Lower bounds from smaller clusters, for a biexciton with hole masses 3 and 1 and electron masses 3 and 1

Four point charges move in continuous three-dimensional space, with H = Σ pᵢ²/2mᵢ + Σᵢ<ⱼ qᵢqⱼ/rᵢⱼ and ħ = 1. Particles 1 to 4 have charges +1, −1, +1, −1 and masses 3, 3, 1, 1. E is the bottom of the spectrum, at zero total momentum. Labels such as 12 name groups of particles. Bound E by splitting H.

Bounds are rounded outwards (lower ones down, upper ones up). Gaps, and percentages of them, come from the printed numbers.

If H is split into pieces, E is at least the sum of their ground energies. An attraction −g/r with kinetic energy νk²/2, where the momentum k is conjugate to the separation, has the ground energy −g²/(2ν). An isolated pair has ν = 1/mᵢ + 1/mⱼ:
attracting pairs | g | ν | energy alone
12 | 1 | 2/3 | −0.75
14, 23 | 1 | 4/3 | −0.375
34 | 1 | 2 | −0.25

Drop the repulsions (13, 24) and divide each particle's kinetic energy equally among its attractions. Rounded down, the pairs get ν₁₂ = 1/3; ν₁₄ = ν₂₃ = 2/3; ν₃₄ = 1, so E ≥ −½[1/(1/3) + 2 × 1/(2/3) + 1/1] = −3.5000. Better, particle 1 gives all to 12; 2 gives all to 12; 3 gives 0.67 to 23 and 0.33 to 34; 4 gives 0.67 to 14 and 0.33 to 34. Then ν₁₂ = 2/3; ν₁₄ = ν₂₃ = 0.67; ν₃₄ = 0.66, and E ≥ −½[1/(2/3) + 2 × 1/0.67 + 1/0.66] ≥ −3.0002.

At zero total momentum p₁ can be eliminated, and any combination Σcₙpₙ with cⱼ − cᵢ = 1 (and c₁ = 0) is conjugate to the separation of i and j. A semidefinite program picks
k₁₂ = p₂ + 0.61p₃ + 0.39p₄, ν₁₂ = 0.612
k₁₄ = 0.16p₂ + 0.34p₃ + p₄, ν₁₄ = 0.957
k₂₃ = −0.16p₂ + 0.84p₃ + 0.18p₄, ν₂₃ = 0.957
k₃₄ = −0.06p₂ − 0.53p₃ + 0.47p₄, ν₃₄ = 1.136
To three decimals, Σνk² is 0.665p₂² + 1.333p₃² + 1.332p₄² + 0.666p₂·p₃ + 0.664p₂·p₄ + 0.665p₃·p₄, and twice the kinetic energy is 0.667p₂² + 1.333p₃² + 1.333p₄² + 0.667p₂·p₃ + 0.667p₂·p₄ + 0.667p₃·p₄. Unrounded, the latter minus the former is positive semidefinite. So E ≥ −½[1/0.612 + 2 × 1/0.957 + 1/1.136] ≥ −2.3021.

A triple can also keep part of a repulsion. Each takes a positive part of the kinetic form, which fixes its three ν (rounded here, with their shares of the isolated values; the rest of each is spent in triples that lack that pair). Its energy is at least inf (hφ)/φ for its Hamiltonian h and any φ > 0 (Barta). Here log φ is a polynomial of 255 terms in compactified distances, and Bernstein expansions verify the infimum. With optimized shares:
124 (and likewise 123): potential −0.5/r₁₂ − 0.75/r₁₄ + 0.71/r₂₄, with ν₁₂ = 0.3322 (50%), ν₁₄ = 0.7272 (55%), ν₂₄ = 0.2561 (19%). Its pair 14 alone would have −0.3868, and the triple is above −0.39053.
234 (and likewise 134): potential −0.25/r₂₃ − 0.5/r₃₄ + 0.29/r₂₄, with ν₂₃ = 0.4761 (36%), ν₃₄ = 0.9258 (46%), ν₂₄ = 0.0952 (7.1%). Its pair 34 alone would have −0.1350, and the triple is above −0.13583.
So E ≥ −2 × 0.39053 − 2 × 0.13583 ≥ −1.0528.

Alternatively, keep all six forces. At each distance R of its nuclei, a hydrogen molecule's electrons lie above the clamped curve W(R), which includes 1/R and is bounded below separately. Let −ε(s) be the resulting lower bound on the nuclear motion sk²/2 + W, so that ε(0) = 1.1746. Let 2 and 4 play the molecule's electrons, with an inverse mass of at least a = 0.3333, and keep only the relative motion of 1 and 3, whose inverse masses, rounded down, add up to ν = 1.3333. Scaling gives s = ν/a ≥ 4, and E ≥ −ε/a = −1.0118/0.3333 ≥ −3.0358. Better, give a share θ of the whole potential to this molecule, with a = 0.3333, and the rest to a second, of opposite charges, in which 1 and 3 play the electrons, with inverse mass b = 0.3333. What is left lets the nuclei vibrate with s = (1.3333 − 2b)/a ≥ 2 and (1.3333 − 2a)/b ≥ 2. So E ≥ −1.0118θ²/a − 1.0118(1 − θ)²/b, whose maximum, near θ = 0.500, is at least −1.5179. The value ε = 1.0118 isn't set by the well, but is all that is proved about W beyond R = 170.

From above, the separately calculated fragments 12 + 34 give E ≤ −1.0000, which 200 correlated Gaussians don't improve. Relative to that energy:
pieces | E ≥ | gap | seconds
pairs, equal shares | −3.5000 | 250% | –
pairs, tuned shares | −3.0002 | 200% | –
pairs, mixed momenta | −2.3021 | 130% | 0.03
triples | −1.0528 | 5.3% | 49
one hydrogen molecule | −3.0358 | 204% | –
two hydrogen molecules | −1.5179 | 52% | –
Thus −1.0528 ≤ E ≤ −1.0000, from the row for triples. Triples close 96% of the gap that pairs leave.

The rest is uncertified. The triples' own trial energies add up to −1.0435, so up to about 18% of their gap comes from bounding them, and the rest from the splitting. With the repulsions dropped, the best triples would give about −2.25. The last column is the loss, relative to |E|, of the best splitting without that triple and its copies.
triple | loss without it
124 (×2) | 53%
234 (×2) | 17%